A particle in a floor plan of eleven rectangles

A · · ·
B C D ·
E F G H
I J K ·

The columns are 2, 3, 1 and 2 wide, and the rows, from the top, 4, 1, 3 and 2 high. Bound the lowest eigenvalue λ of the continuum −∇² in the lettered region, with ψ = 0 on its walls. Is the five-point finite-difference eigenvalue a bound here?

Bounds are rounded outwards (lower ones down, upper ones up). Gaps and percentages come from the printed bounds.

Enlarging the region lowers λ, so the enclosing 8×10 box gives λ ≥ π²(1/64 + 1/100) ≥ 0.2529. Rounding it into a disc of the same area 50 also lowers it (Faber–Krahn), so λ ≥ 2.4048²π/50 ≥ 0.3633. Along a wall-to-wall chord of length ℓ, the kinetic energy is at least π²/ℓ² per unit probability. Summed over the axis-parallel chords through a point, 1/ℓ² is 1/100 + 1/64 = 41/1600 in E; 1/100 + 1/36 = 17/450 in B and I; 1/64 + 1/36 = 25/576 in F and G; 1/36 + 1/36 = 1/18 in C, D, J and K; 1/64 + 1/9 = 73/576 in H; 1/100 + 1/4 = 13/50 in A. So λ ≥ 41π²/1600 ≥ 0.2529.

The inscribed 6×6 rectangle BCDEFGIJK gives λ ≤ π²/18 ≤ 0.5484. A better trial state mixes the normalized ground states of two rectangles, each extended by zero: u₁ on BCDEFGIJK (6×6, level 0.5484) and u₂ on EFGH (8×3, level 1.251). Where they overlap, (∫uᵢuⱼ, ∫∇uᵢ·∇uⱼ) is (0.730, 0.313) for u₁u₂. These are rounded to the safe side, and ψ = 10u₁ + u₂ has ∫ψ² ≥ 115.6 and ∫|∇ψ|² ≤ 62.351, so λ ≤ 0.5394.

Hersch's method gives each shared edge its own number p, and adds p∫ψ² over that edge to the energy on one side and −p∫ψ² on the other, which changes nothing in total. Each rectangle then separates into intervals with these Robin coefficients at their ends (∞ at walls), and λ is at least the lowest rectangle's level. The table gives each interval's two coefficients and its ground state, with rounded constants and coordinates measured within the rectangle, and adds up the exact levels, each rounded down.

rectangle | x ends: ground state | y ends: ground state | level ≥
A | (∞, ∞): sin(πx/2) | (−1.4, ∞): sinh(1.40(4−y)) | 2.467 − 1.960 = 0.507
B | (∞, −0.04): sin(0.759x) | (−0.63, 1.4): sinh(0.299(1−y) + 0.22) | 0.576 − 0.090 = 0.486
C | (0.04, 0.35): cos(0.319x − 0.12) | (−0.86, ∞): sin(0.639(1−y)) | 0.101 + 0.408 = 0.509
D | (−0.35, ∞): sin(1.31(1−x)) | (−1.38, ∞): sinh(1.11(1−y)) | 1.715 − 1.231 = 0.484
E | (∞, −0.32): sin(0.501x) | (0.29, 0.63): cos(0.485y − 0.54) | 0.251 + 0.234 = 0.485
F | (0.32, 0.43): cos(0.456x − 0.61) | (0.33, 0.86): sin(0.527(3−y) + 0.55) | 0.207 + 0.277 = 0.484
G | (−0.43, 0.85): sin(0.219(1−x) + 0.25) | (0.77, 1.38): sin(0.662(3−y) + 0.45) | 0.047 + 0.437 = 0.484
H | (−0.85, ∞): sinh(0.777(2−x)) | (∞, ∞): sin(πy/3) | −0.605 + 1.096 = 0.491
I | (∞, −0.36): sin(0.446x) | (∞, −0.29): sin(0.538y) | 0.198 + 0.289 = 0.487
J | (0.36, 0.66): cos(0.510x − 0.62) | (∞, −0.33): sin(0.488y) | 0.259 + 0.238 = 0.497
K | (−0.66, ∞): sin(0.976(1−x)) | (∞, −0.77): sinh(0.672y) | 0.953 − 0.452 = 0.501

Hence λ ≥ 0.484, set by D, F and G. Subdividing tightens this. Each row below uses the optimal p on its grid for the lower bound, and Rayleigh–Ritz with piecewise biquadratic functions for the upper one. Graded parts grow as 1:3:5:… from both ends.

parts per side | numbers p | functions | lower | upper | gap/upper | time
1 | 14 | 29 | 0.488 | 0.504 | 3.2% | 9 ms
2 equal | 72 | 145 | 0.491 | 0.502 | 2.2% | 20 ms
4 equal | 320 | 641 | 0.4954 | 0.5005 | 1.0% | 40 ms
8 equal | 1344 | 2689 | 0.4977 | 0.5001 | 0.48% | 0.1 s
8 graded | 1344 | 2689 | 0.4987 | 0.4998 | 0.22% | 0.2 s
16 graded | 5504 | 11009 | 0.49943 | 0.49974 | 0.062% | 0.8 s

The certificate's 0.484 closes 88% of the gap between Faber–Krahn's 0.3633 and the upper bound 0.49974.

On a box, the five-point Laplacian always underestimates λ. On this region it gives, in floating point:

spacing | inner points | eigenvalue | verdict
1/2 | 165 | 0.50319 | too high
1/3 | 397 | 0.50219 | too high
1/4 | 729 | 0.50157 | too high
1/6 | 1693 | 0.50091 | too high
1/8 | 3057 | 0.50057 | too high
1/12 | 6985 | 0.50024 | too high
1/16 | 12513 | 0.50009 | too high

So it is not a lower bound here.